The dipole moment μ_z of triplet NF from density matrices under an energy cap

NF has a bond of 1.32 Å, with z pointing from N to F. Ĥ is the Coulomb Hamiltonian of 12 electrons (4 more are frozen) in 8 orbitals: 3σ² 4σ² 1π⁴ 5σ² 2π² of Hartree–Fock (ROHF) in cc-pVTZ, and the virtual combination closest to the STO-3G space. Its rounded integrals define a finite-basis problem, not the continuum one. Energies are in mEh, with totals counted from E(ROHF) = −153.827 Eh. The spin-averaged Fock levels are 3σ −1690 (82% on F), 4σ −1030 (60% on N), 1π −732 (94% on F), 5σ −674 (59% on N), 2π −189 (94% on N) and 6σ 459 (64% on N). Percentages are uncertified weights of orbitals on atoms and, below, of vectors in excitations i → a of the ROHF determinant (only the largest are listed).

ψ is the lowest of 96 ³A₂ states (in C₂v), and A is the dipole moment μ_z, Σqz over all charges q, about the centre of nuclear charge (in D). Operators are projected on these states. Enclose ⟨A⟩ in ψ by semidefinite programs over the 352 elements of the spin-averaged one- and two-electron density matrices, given the electron number N, the spin S and an upper bound U on the energy. Only the mean of S² is imposed, which is weaker than working in the state of largest S_z. Bounds are rounded outwards. Widths are taken from the printed bounds; other table entries, intermediate steps and diagnostics use unrounded values.

The one-electron matrix of A has the rounded eigenvalues −4.26, −2.73 (×2), −1.48, 2.03, 3.62 (×2), 5.49, and the frozen electrons add 1.58. Filling the unrounded ones from either end with 7 up spins and 5 down spins gives A₋ = −9.6 ≤ A ≤ A₊ = 22.7. Shell by shell, ROHF gives 1.583 (frozen electrons) − 2×1.849 (3σ) + 2×0.706 (4σ) − 4×2.413 (1π) + 2×1.678 (5σ) + 2×3.301 (2π) ≈ −0.40. Every state has ⟨O†O⟩ ≥ 0 for O ~ aa (D), a†a† (Q) and a†a (G), and ⟨O†O + OO†⟩ ≥ 0 for aaa (T1) and a†aa (T2). For O ~ a†a that keep its spin and spatial symmetry, the eigenstate ψ also obeys 8 Brillouin equations ⟨[Ĥ, O]⟩ = 0 (B) and, being the lowest, stability, ⟨[O†, [Ĥ, O]]⟩ ≥ 0 (St). So ⟨A⟩ lies between the extremes of A over all density matrices that pass these tests and have ⟨Ĥ⟩ ≤ U; no gap is needed. With U = −48.70, from full CI, verified dual solutions give these intervals, whose widths are in units of 0.360, the distance from ROHF's −0.398 to the uncertified true −0.038:
conditions | largest block | seconds | energy ≥ | ⟨A⟩ | width
D and occupations ≤ 2 | 16 | 0.34 | −12255 | [−9.6, 22.7] | 90
DQ | 16 | 0.56 | −171 | [−1.9, 5.5] | 21
DQG | 24 | 1.3 | −53.5 | [−0.7, 0.6] | 3.6
DQG + B | 24 | 1.2 | −53.5 | [−0.23, 0.21] | 1.2
DQG + T1 + T2 | 160 | 31 | −49.37 | [−0.26, 0.20] | 1.3
DQG + T1 + T2 + B | 160 | 28 | −49.37 | [−0.11, 0.05] | 0.44

B removes 66% of the DQG width. It cannot raise the energy bound, since the relaxed set is closed under orbital rotations. T1 and T2 take the distance from that bound to U from 4.8 to 0.67, for which a square-root law predicts a width of 1.3×√(0.67/4.8) ≈ 0.49; it is 0.46. Keeping occupations between 0 and 2, DQG + B gives [−0.25, 0.23] without D, [−1.0, 1.9] without Q and [−0.5, 4.3] without G.

On states of this N and S, with the squares O†O sorted by O's spin, the DQG certificates read, with rounded multipliers, A + 0.7 ⪰ 0.0617(U − Ĥ) + squares, whose mean in ψ includes 52% from singlet G, 20% from singlet Q and 14% from triplet G; and 0.6 − A ⪰ 0.0636(U − Ĥ) + squares, whose mean in ψ includes 61% from singlet G, 15% from singlet Q and 12% from triplet G. DQG's extreme one-electron density matrices (uncertified) differ most in:
element | of A | at the minimum | in ψ | at the maximum
5σ–6σ | 2.68 | −0.071 | −0.006 | 0.057
1π–2π | 1.38 | 0.012 | 0.042 | 0.073
3σ–6σ | 0.27 | 0.003 | −0.003 | −0.011
1π (one orbital) | −2.41 | 1.994 | 1.991 | 1.983
The minimum has |⟨[Ĥ, O]⟩| = 170 for the rotation of 5σ into 6σ, and a violated doublet T2 condition, led by a†(2π) a(5σ) a(6σ). The maximum has |⟨[Ĥ, O]⟩| = 160 for the rotation of 5σ into 6σ, and a violated doublet T2 condition, led by a†(2π) a(5σ) a(6σ).

Looser caps give these intervals, beside the extremes over genuine states under the same cap:
cap U | all ³A₂ states (uncertified) | DQG | DQG + B | DQG + B + St
none | – | [−9.6, 22.7] | [−6.3, 21.4] | [−3.4, 12.1]
0 (ROHF) | [−1.9, 1.9] | [−2.0, 2.1] | [−0.7, 0.9] | [−0.7, 0.9]
−46.9 (CISD) | [−0.40, 0.33] | [−0.8, 0.7] | [−0.26, 0.25] | [−0.26, 0.25]
−48.70 (full CI) | [−0.060, −0.015] | [−0.7, 0.6] | [−0.23, 0.21] | [−0.23, 0.21]

Under the ROHF and CISD caps, DQG + B gives a narrower interval than perfect knowledge of which density matrices belong to states would. With no cap, B and St leave 48% of DQG's interval, and B alone 86%. The ROHF value, −0.398, is first excluded by DQG + B, and DQG + T1 + T2 + B proves that correlation in this space raises ⟨A⟩ by 0.28 to 0.45 D. The sign of ⟨A⟩ is left open.